Stretching zero-point energy of 1,1-dichlorocyclobutane

Consider the 6 bonds to hydrogen of 1,1-dichlorocyclobutane (SMILES ClC1(Cl)CCC1), in one puckered conformation, leaving out all other motion: 1 and 2 are C–H (1.100 Å, a = 1.94 Å⁻¹); 3 and 4 are C–H (1.098 Å, a = 1.94 Å⁻¹); 5 is C–H (1.099 Å, a = 1.94 Å⁻¹); 6 is C–H (1.099 Å, a = 1.94 Å⁻¹). With Δrᵢ a bond's extension and aᵢ its Morse parameter, let xᵢ = aᵢΔrᵢ ∈ ℝ, pᵢ = −i∂/∂xᵢ and yᵢ = 1 − exp(−xᵢ). Wilson's kinetic matrix and B3LYP/def2-SVP force constants, rounded and without couplings under 0.4%, give symmetric matrices g and f. In cm⁻¹, H = p·gp + y·fy, with

p·gp = 68.2(p₁² + p₂² + p₃² + p₄² + p₅² + p₆²) − 3.5(p₁p₃ + p₂p₄ + p₅p₆),
y·fy = 35600(y₁² + y₂² + y₅²) + 36000(y₃² + y₄²) + 35700y₆² + 310(y₁y₃ + y₂y₄) + 440y₅y₆.

Bound its lowest eigenvalue E. All claims are about this model, not about experiment.

Bounds, including any figure marked "at least", are rounded outwards (lower ones down, upper ones up); within lower bounds, ε and d·η/2 are rounded up, and the bonds' energies down. The percentages below come from the printed numbers.

Uncoupled, each bond would be a Morse oscillator with energy √(gᵢᵢfᵢᵢ) − gᵢᵢ/4, in all 2·1541.1284 + 2·1549.8578 + 1541.1284 + 1543.3153 = 9266.4161. Since |2gᵢⱼpᵢpⱼ| ≤ ε(gᵢᵢpᵢ² + gⱼⱼpⱼ²) for ε = |gᵢⱼ|/√(gᵢᵢgⱼⱼ), and likewise for f, paying for the cross terms leaves the shares (0.974, 0.974, 0.974, 0.974, 0.974, 0.974) of the gᵢᵢ and (0.995, 0.995, 0.995, 0.995, 0.993, 0.993) of the fᵢᵢ. So E ≥ 2·1517.33 + 2·1525.92 + 1515.79 + 1517.94 = 9120.23, and with one quantum in bond 5 the next level is at least 12052.17.

Completing a square with any vector field F(x) gives p·gp ≥ div F − F·g⁻¹F. Take F = N(y − η) for a matrix N with diagonal d, so that div F = Σdᵢ(1 − yᵢ), and put η = f⁻¹d/2. What remains is a quadratic form, and

E ≥ tr N − d·η/2 whenever f − Nᵀg⁻¹N ⪰ 0.

For N = diag(1541.3, 1541.3, 1550, 1550, 1542.8, 1544.9) that matrix has the pivots 744, 744, 4.75, 4.75, 676, 2.64, and E ≥ 9270.3 − 99.67. The choice N = √(gf) makes the matrix vanish. Its trace is half the sum of the harmonic frequencies 3087.7, 3090.3, 3090.3, 3148.6, 3159.2, 3159.2, which before their rounding is at least 9367.6183. It has d = (1558.00, 1558.00, 1566.73, 1566.73, 1557.98, 1560.17) and η = (0.0218, 0.0218, 0.0217, 0.0217, 0.0217, 0.0217), whose unrounded values give d·η/2 ≤ 101.7730.

From above, take the product of exp(−bᵢ(1 − mᵢ)xᵢ + bᵢyᵢ), with b = (22.85, 22.85, 22.98, 22.98, 22.85, 22.88) and means ⟨y⟩ = m = (0.0218, 0.0218, 0.0217, 0.0217, 0.0218, 0.0217). Its energy is 4583.10 (kinetic) + 4581.85 (variances) + 101.97 (m·fm). Ritz's method multiplies it by polynomials in y. Each distance below is to the best opposite bound, 9265.853419 or 9265.853420, relative to the anharmonic correction 101.7730.

method | bound | distance | time
N diagonal | ≥ 9170.63 | 94% | 30 ms
N on bonds that meet (12 entries) | ≥ 9265.8453 | 0.0080% | 20 ms
N full (36 entries) | ≥ 9265.8453 | 0.0080% | 8 ms
degree 0 (1 function) | ≤ 9267.0 | 1.1% | 30 ms
degree 2 (28 functions) | ≤ 9265.870 | 0.016% | 40 ms
degree 4 (210 functions) | ≤ 9265.853436 | 1.7×10⁻⁵% | 60 ms
degree 6 (924 functions) | ≤ 9265.853420 | 9.8×10⁻⁷% | 70 ms

Temple's inequality, with the variance 0.001175 at degree 6 and the next level's bound 12052.17, gives E ≥ 9265.853419. That beats the full N. So 9265.853419 ≤ E ≤ 9265.853420 for 1,1-dichlorocyclobutane, and the uncoupled value is too high by at least 0.56.

Forcing some entries of N to zero, and maximizing its trace again, shows what the 5 kinds of pair with the largest |NᵢⱼNⱼᵢ| are worth; the loss is the fall in the lower bound. Couplings are relative to the geometric mean of the diagonal, and the correlation of the y's is the Ritz state's.

pairs | bonds | in g | in f | correlation | loss
(1,3) (2,4) | C–H, C–H | −0.026 | 0.004 | −0.015 | 65
(5,6) | C–H, C–H | −0.026 | 0.006 | −0.016 | 30
(1,2) | C–H, C–H | 0 | 0 | 0.000 | <0.3
(1,4) (2,3) | C–H, C–H | 0 | 0 | 0.000 | <0.3
(1,5) (2,5) | C–H, C–H | 0 | 0 | 0.000 | <0.3

For other masses, recalculate the full N, and the Ritz value at degree 6 with b and m adapted to the new g. A deuteron on bond 1 makes g₁₁ = 36.75 and 8859.1425 ≤ E ≤ 8859.1512. A deuteron on bond 3 makes g₃₃ = 36.75 and 8856.8207 ≤ E ≤ 8856.8294. A deuteron on bond 5 makes g₅₅ = 36.75 and 8859.1216 ≤ E ≤ 8859.1303. A deuteron on bond 6 makes g₆₆ = 36.75 and 8858.5399 ≤ E ≤ 8858.5486. In this model deuterium therefore prefers bond 3 (C–H), by at least 1.7 cm⁻¹.

Gaps and ratios use the printed bounds unless stated. Intermediate decimals and uncertified values are each rounded from full precision. The final lower bound is from Temple's inequality.